He⁺ in a spherical cavity with a screening cloud and a Robin wall: Temple and Lehmann bounds

In atomic units, H = −½∇² − 2/r + 3 − r² acts in the 3D continuum region r < 1, with ∂ψ/∂r = −½ψ at r = 1. The terms after the first two are the potential of a uniform cloud of charge −2 that fills the ball. Enclose E, the lowest level with ℓ = 0. Levels are counted within that sector.

Bounds, including intermediate ones, are rounded outwards (lower ones down, upper ones up). Gaps and percentages come from the printed numbers.

If E < ρ ≤ E₂, the second level, then (H − E)(H − ρ) ≥ 0. That gives Temple's E ≥ ⟨H⟩ − variance/(ρ − ⟨H⟩) whenever ⟨H⟩ < ρ. A polynomial with one node whose local energy Hψ/ψ is proved to exceed 7.26 shows that E₂ does too. Rounding down, take ρ = 7.2.

Put r = x and write the radial function as f(x). On 0 < x < 1,
  Hf = [−x f″ − 2f′ − (4 − 6x + 2x³)f]/(2x).
The measure is x² dx, and f needs f′(1) = −½f(1). The first three basis functions are
  f₁ = 3 − x,  Hf₁ = −5/x + 11 − 3x − 3x² + x³
  f₂ = 5x − 3x²,  Hf₂ = −5/x − 1 + 21x − 9x² − 5x³ + 3x⁴
  f₃ = 7x² − 5x³,  Hf₃ = −21 + 16x + 31x² − 15x³ − 7x⁴ + 5x⁵
i, j | ⟨fᵢ, fⱼ⟩ | ⟨fᵢ, Hfⱼ⟩ | ⟨Hfᵢ, Hfⱼ⟩
1, 1 | 17/10 | −37/210 | 5531/1260
1, 2 | 29/20 | 23/120 | 3167/504
2, 2 | 9/7 | 337/420 | 35032/3465
1, 3 | 131/105 | 101/315 | 2069/462
2, 3 | 191/168 | 47/45 | 14647/1540
3, 3 | 37/36 | 5039/3465 | 622121/45045

Alone, f₁ has ⟨H⟩ = −37/357 ≈ −0.104 and variance 2.571. Subtracting 2.571/7.304 ≈ 0.352 gives E ≥ −0.456.
The 2×2 secular equation 19572ε² − 136812ε − 41891 = 0 has roots −0.29384 and 7.2841 (rounded up), so E ≤ −0.29384. Lehmann's vector, which maximizes the Temple bound, is near
  f = 4f₁ − 3f₂ = 12 − 19x + 9x²,
  Hf = −5/x + 47 − 75x + 15x² + 19x³ − 9x⁴,
with ⟨H⟩ = −83/1668 ≈ −0.050 and variance 2.621. Subtracting 2.621/7.25 ≈ 0.362 gives E ≥ −0.412.
The 3×3 secular equation ε³ − 34.4427ε² + 189.182ε + 62.7551 ≈ 0 has roots −0.31364, 7.2828 and 27.474 (rounded up), so E ≤ −0.31364. Lehmann's vector is near
  f = 18f₁ − 17f₂ + 4f₃ = 54 − 103x + 79x² − 20x³,
  Hf = −5/x + 131 − 347x + 223x² + 43x³ − 79x⁴ + 20x⁵,
with ⟨H⟩ ≈ −0.198 and variance 0.8875. Subtracting 0.8875/7.398 ≈ 0.120 gives E ≥ −0.318.

More polynomials close the gap, which is given relative to Δ = E₂ − E ≈ 7.58:
functions | Ritz upper | Temple with Ritz's vector | Lehmann lower | gap/Δ | seconds
1 | −0.10 | −0.46 | −0.46 | 0.047 | 0.001
2 | −0.29 | −0.43 | −0.41 | 0.016 | 0.003
3 | −0.3136 | −0.3256 | −0.3171 | 4.6e-4 | 0.003
4 | −0.31437 | −0.31495 | −0.31475 | 5.0e-5 | 0.006
6 | −0.314394402 | −0.314394485 | −0.314394448 | 6.1e-9 | 0.009

At ρ = 7.2, raising the lower bound from −0.3171 to −0.314394448 closes 77% of the 3-function gap.

Local-energy bounds on the lowest level at four values of ℓ:
ℓ | lower | upper
0 | −0.3144 | −0.3143
1 | 2.6640 | 2.6641
2 | 6.3778 | 6.3779
3 | 11.1826 | 11.1827
So E lies below every level of ℓ = 1, 2 and 3.